A lower bound worked in full for the 2-silylallyl radical (C₃H₇Si), (3e, 3o)

The model geometry is Cs, with these bond lengths in Å: C1–C2, C2–C3 1.38; Si–C2 1.90; C1–H1, C3–H6 1.08; C1–H2, C3–H7 1.07; Si–H3 1.46; Si–H4, Si–H5 1.46. Angles: C1–C2–Si 120°, H3–Si–C2 109°, H4–Si–C2 109°, H1–C1–C2 121°, H2–C1–C2 122°. Dihedrals: C1–C2–Si–H3 −89°, H4–Si–C2–C1 151°, H1–C1–C2–Si 179°, H2–C1–C2–Si −1°, H5–Si–C2–C1 31°. H is the Coulomb Hamiltonian of 3 electrons in the 3 natural orbitals of a ²A″ CASSCF/def2-SVP solution, with 18 inner orbitals (12 a′, 6 a″) kept full.

Orbitals (Cs labels; main atomic weights):
1 (a′): σ(Si–C2); C2 2p 45%, Si 3p 28%
2 (a″): nonbonding; C1/C3 2p 98%
3 (a′): σ*(Si–C2); Si 3p 34%, C2 2p 22%, Si 3s 18%, non-valence 10%

With E_pq = Σ_σ a†_pσ a_qσ, and leaving out the constant energy of the nuclei and inner orbitals, H = Σ h_pq E_pq + ½ Σ (pq|rs)(E_pq E_rs − δ_qr E_ps). The integrals below, rounded to whole millihartrees (mEh), define this finite model, whose lower bounds say nothing about the continuum. Those not related to them by permutation symmetry are zero.
h₁₁ = −1424, h₂₂ = −815, h₃₃ = −637, h₁₃ = 142
(11|11) = 599, (22|22) = 370, (33|33) = 596, (11|22) = 262, (11|33) = 576, (22|33) = 251
(12|12) = 1, (13|13) = 142
(11|13) = −100, (13|22) = −43, (13|33) = −110

Enclose its lowest doublet energy E by a trial state and a certificate short enough to check.

Energy bounds are rounded outwards (lower ones down, upper ones up), and floors on eigenvalues are rounded down. Gaps come from the printed energies.

The determinant Φ with occupations |210⟩ has E₀ = 2h₁₁ + h₂₂ + (11|11) + 2(11|22) − (12|12) = −2541. These orthogonal functions have its spin:
E₃₁²Φ/2, with coupling to Φ (13|13) = 142, lies −2h₁₁ + 2h₃₃ − (11|11) + (33|33) − 2(11|22) + 2(22|33) + (12|12) = 1550 above it
On Φ and these, H − E₀ has the lower triangle [0; 142, 1550]. The coefficients 1, −0.09 give E ≤ −2541 − 13.005/1.0081 ≤ −2553.90. Full CI, which is numerically exact, gives E ≤ −2553.901, so the correlation energy E₀ − E is 12.901 mEh.

On 3 electrons, H is a sum over pairs of K = (h + h′)/2 + v, where h and h′ act on the pair's two electrons and v is their repulsion. A doublet has on average 1.5 singlet and 1.5 triplet pairs. Each costs at least K's lowest eigenvalue for its spin (the D condition). The normalized pair 11 has 2×(−1424)/2 + 599 = −825.0, and 12 has (−1424 − 815)/2 + 262 ± 1. Here are K's blocks, as rounded lower triangles, each with a floor on its eigenvalues that was proved by exact elimination.
Singlet 11, 13, 22, 33: [−825.0; −41.0, −312.5; 1.0, 0, −445.0; 142.0, −55.2, 0, −41.0] ≥ −851.8
Singlet 12, 23: [−856.5; 28.0, −475.0] ≥ −858.6
Triplet 12, 23: [−858.5; −28.0, −475.0] ≥ −860.6
Triplet 13: −596.5
So E ≥ −1.5×858.6 − 1.5×860.6 = −2578.8, a gap of 193% of the correlation energy.

Holes give the Q condition. The full shell has the Fock elements F₁₁ = −1424 + 599 + 2×262 − 1 + 2×576 − 142 = 708, F₂₂ = −815 + 370 + 2×262 − 1 + 2×251 = 580, F₃₃ = −637 + 596 + 2×576 − 142 + 2×251 = 1471 and F₁₃ = −154, and the energy tr(h + F) = −117. Its 3 holes have −F for h and the same repulsion, and form 1.5 singlet and 1.5 triplet pairs.
Singlet 11, 13, 22, 33: [−109.0; −32.5, −371.5; 1.0, 0, −210.0; 142.0, −46.7, 0, −875.0] ≥ −903.6
Singlet 12, 23: [−381.0; 34.0, −774.5] ≥ −777.5
Triplet 12, 23: [−383.0; −34.0, −774.5] ≥ −777.5
Triplet 13: −655.5
So E ≥ −117 − 1.5×903.6 − 1.5×777.5 ≥ −2638.7, a gap of 657%.

Subtracting squares first does better. Let γ_pq = ⟨E_pq⟩ and Γ_pq,rs = Σ_στ ⟨a†_pσ a†_qτ a_sτ a_rσ⟩ = Γ_qp,sr = Γ_rs,pq in a real state, so that ⟨H⟩ = Σ h_pq γ_pq + ½ Σ (pr|qs) Γ_pq,rs. ‖B‖² is ⟨B†B⟩ summed over any spin components, and σ_pq = a†_p σ a_q with Pauli's matrices.
s₁ = ‖E₂₂ − 1‖² = 1 − γ₂₂ + Γ₂₂,₂₂
s₂ = ‖σ₁₃ − 0.09σ₃₁ + 0.07σ₁₁‖² = 0.039γ₁₁ + 3γ₃₃ + 0.42γ₁₃ − 0.0147Γ₁₁,₁₁ − 2.0162Γ₁₃,₁₃ − 1.0081Γ₁₃,₃₁ − 0.3822Γ₁₁,₁₃ + 0.54Γ₁₁,₃₃

In ⟨H⟩ − 66.6s₁ − 254.2s₂, these coefficients change:
constant: −66.6
γ₁₁: −1424 − 0.039×254.2 ≈ −1433.91
γ₂₂: −815 + 66.6 = −748.4
γ₃₃: −637 − 3×254.2 = −1399.6
γ₁₃: 284 − 0.42×254.2 ≈ 177.24
Γ₁₁,₁₁: 299.5 + 0.0147×254.2 ≈ 303.24
Γ₁₃,₁₃: 576 + 2.0162×254.2 ≈ 1088.52
Γ₁₃,₃₁: 142 + 1.0081×254.2 ≈ 398.26
Γ₂₂,₂₂: 185 − 66.6 = 118.4
Γ₁₁,₁₃: −200 + 0.3822×254.2 ≈ −102.84
Γ₁₁,₃₃: 142 − 0.54×254.2 ≈ 4.73
Sharing each, unrounded, among its equal moments gives new integrals, and a new K.
Singlet 11, 13, 22, 33: [−827.44; −10.06, 70.02; 1.00, 0, −511.60; 4.73, −92.90, 0, −803.60] ≥ −828.46
Singlet 12, 23: [−828.16; 1.31, −823.00] ≥ −828.48
Triplet 12, 23: [−830.16; −1.31, −823.00] ≥ −830.40
Triplet 13: at least −726.50
So E ≥ −66.6 − 1.5×828.48 − 1.5×830.40 = −2554.92, a gap of 7.9%, and with the short trial state −2554.92 ≤ E ≤ −2553.90.

What each square buys, with the weights optimized afresh each time:
square | E ≥ with those up to it | E ≥ with all but it
s₁ | −2571.8 | −2578.7
s₂ | −2554.9 | −2571.8

A semidefinite program over all squares of aa, a†a† and a†a (DQG) certifies −2553.903 (within 0.002 mEh).